Bounds from closed walks for the Hubbard model on the body-centred cubic lattice at n = 1

Spin-½ electrons move on an infinite three-dimensional lattice. The bond vectors, in the lattice basis, are (1,0,0), (0,1,0), (0,0,1), (1,1,1). Each site has eight bonds.

  H = −Σ_bonds t T_ij + Σ_sites U d_i,

with T_ij = Σ_σ (c†_iσ c_jσ + h.c.), n_i = n_i↑ + n_i↓ and d_i = n_i↑ n_i↓. Here t = 1 and U = 2. There is n = 1 electron per site, and e is the ground-state energy per site. What do closed walks prove about e and ⟨d⟩?

Bounds are rounded outwards (lower ones down, upper ones up). Gaps come from the printed bounds, as does the percentage after “at least”, which is rounded down.

The Langer–Mattis bound. The lattice is bipartite, so averaging over particle–hole conjugation makes every ⟨n_iσ⟩ = ½. Then b_iσ = (2n_i,−σ − 1)c_iσ has {b, b†} = 1 and ⟨{c, b†}⟩ = 0, so c and b obey Pauli's principle as two orbitals would. Since d = (c†b + b†c)/4 + n_σ/2, H is quadratic in them apart from U/4 per site, and a level ε of the hopping matrix gives the block [[ε, 0.25], [0.25, 0]] for each spin. Filling the negative levels gives
  e ≥ 0.5 − avg √(ε² + 0.25),
where avg is the mean over that matrix's spectrum. The Fermi sea in a staggered magnetic field ±Δ has ⟨d_i⟩ = ¼ − m_i², m_i being its staggered shift of ⟨n_i↑⟩. With |U|m² ≥ 2Δm − Δ²/|U|,
  e ≤ 0.5 + Δ²/2 − avg √(ε² + Δ²).

The band is ε = −2 cos k₁ − 2 cos k₂ − 2 cos k₃ − 2 cos(k₁ + k₂ + k₃). Let w count the walks of j steps to each site. Then Σw², averaged over the start, is M_2j = avg ε^2j.
  From the origin, by j:
    1: 1 on (−1,−1,−1), (−1,0,0), (0,−1,0), (0,0,−1), (0,0,1), (0,1,0), (1,0,0), (1,1,1). Σw² = 8.
    2: 8 on (0,0,0); 4 on 6 sites; 2 on 12 sites; 1 on 8 sites. Σw² = 216.
    3: 27 on 8 sites; 9 on 24 sites; 3 on 24 sites; 1 on 8 sites. Σw² = 8000.
    4: 216 on (0,0,0); 144 on 6 sites; 96 on 12 sites; 64 on 8 sites; 36 on 6 sites; 24 on 24 sites; 16 on 24 sites; 6 on 12 sites; 4 on 24 sites; 1 on 8 sites. Σw² = 343000.
    5: 1000 on 8 sites; 500 on 24 sites; 250 on 24 sites; 125 on 8 sites; 100 on 24 sites; 50 on 48 sites; 25 on 24 sites; 10 on 24 sites; 5 on 24 sites; 1 on 8 sites. Σw² = 16003008.
    6: 8000 on (0,0,0); 6000 on 6 sites; 4500 on 12 sites; 3375 on 8 sites; 2400 on 6 sites; 1800 on 24 sites; 1350 on 24 sites; 720 on 12 sites; 540 on 24 sites; 400 on 6 sites; 300 on 24 sites; 225 on 24 sites; 216 on 8 sites; 120 on 24 sites; 90 on 48 sites; 36 on 24 sites; 20 on 12 sites; 15 on 24 sites; 6 on 24 sites; 1 on 8 sites. Σw² = 788889024.
So M_2 = 8, M_4 = 216, M_6 = 8000, M_8 = 343000, M_10 = 16003008 and M_12 = 788889024.

In x = ε², the square root has negative even derivatives and positive odd ones. So Gauss's quadrature overestimates its mean, and Radau's, with an extra node at x = 0, underestimates it.
  One Gauss node, at M_2: e ≥ 0.5 − √(8 + 0.25) ≥ −2.3723.
  One Radau node, at M_4/M_2 = 27 with weight M_2²/M_4 = 8/27, and Δ = 0.7: 0.5 + 0.245 − (19/27) × 0.7 − (8/27)√(27 + 0.49) gives e ≤ −1.3011.
More nodes are zeros of the orthogonal polynomials P_(j+1) = εP_j − a_j P_(j−1), with a_j = 8, 19, 271/19, 89161/5149, ≈15.008, ≈16.834. Numbers marked ≈ are rounded from exact fractions, which the later steps use. An equation with ≈ has rounded coefficients, and the nodes solve the exact one. Each sum is of weight × square root, and its bound is certified from unrounded values.
  Gauss, to M_6: 19x² − 784x + 2168 = 0 at 2.98061 and 38.28255; 0.85782 × 1.79739 + 0.14218 × 6.20746 ≈ 2.42441, so e ≥ −1.9245.
  Radau, to M_8, Δ = 0.64: 271x² − 15875x + 157625 = 0 at 12.66912 and 45.91021; 0.56565 × 0.64000 + 0.35922 × 3.61645 + 0.07513 × 6.80587 ≈ 2.17244, so e ≤ −1.4676.
  Gauss, to M_10: x³ − 73.588x² + 1200.9x − 1712.5 ≈ 0 at 1.57469, 21.55197 and 50.46094; 0.74485 × 1.35081 + 0.20921 × 4.66926 + 0.04594 × 7.12116 ≈ 2.31015, so e ≥ −1.8102.
  Radau, to M_12, Δ = 0.57: x³ − 90.422x² + 2187.1x − 11504 ≈ 0 at 7.26891, 29.49501 and 53.65806; 0.48145 × 0.57000 + 0.36027 × 2.75569 + 0.12878 × 5.46076 + 0.02950 × 7.34731 ≈ 2.18720, so e ≤ −1.5247.
Walks of 16 steps give −1.7641 ≤ e ≤ −1.5509, and of 24 steps give −1.7295 ≤ e ≤ −1.5728, and of 32 steps give −1.7183 ≤ e ≤ −1.5810, in 0.1 s. By Radau's rule the lower formula is at most −1.7051.

Anderson's bound instead spreads one cell of H − μN over equivalent terms of an operator h on the sites 000 001 011 101 111 112, numbered from 1, and takes its lowest level over all particle numbers. Sites are named by position, so 100 is the site at (1,0,0). The best weights, at μ = 1, round to
  h = −4(T_12 + T_15 + T_23 + T_24 + T_26 + T_35 + T_45 + T_56)/8 + 2(d_2 + d_5)/2 − (n_2 + n_5)/2.
With 0, 1, 2, … electrons the lowest levels are about 0.00, −1.69, −3.24, −3.487, −3.487, −3.487, −3.487, −3.487, −3.487, −3.487, −3.24, −1.69, 0.00. The proved minimum gives e ≥ −3.4866 + 1 = −2.4866.
Below, U varies, and the best bounds' gap is relative to |upper bound|.
U | Langer–Mattis | cluster | upper bound | gap
0.5 | −1.9866 | −2.7369 | −1.9007 | 4.5%
1 | −1.8851 | −2.6496 | −1.7904 | 5.3%
2 | −1.7183 | −2.4866 | −1.5810 | 8.7%
4 | −1.4725 | −2.2015 | −1.2345 | 19%
8 | −1.1458 | −1.7588 | −0.8189 | 40%
The cluster is better in no row. At large U the two formulas tend to −16/|U| and −8/|U|.

At U = 2, a Hartree–Fock state in a doubled cell (local spins up to 0.17, hardly any net spin) improves the upper bound to −1.5842, so at least 2% of the gap between the two 32-step bounds lies on the upper side. Thus −1.7183 ≤ e ≤ −1.5842. The lower bound comes from walks of 32 steps, by a separate certificate that is not shown. Since e is concave in U with slope ⟨d⟩, the chord to U = 8 gives ⟨d⟩ ≥ (−1.1458 + 1.5842)/6 ≥ 0.073, and that to U = 0 gives ⟨d⟩ ≤ (−1.5842 + 2.1035)/2 ≤ 0.260, no better than the obvious ¼. The bound −2.1035 at U = 0 is from the same Gauss rule. Uncertified, the 32-step lower bound's slope is 0.148, and the best trial state has 0.221.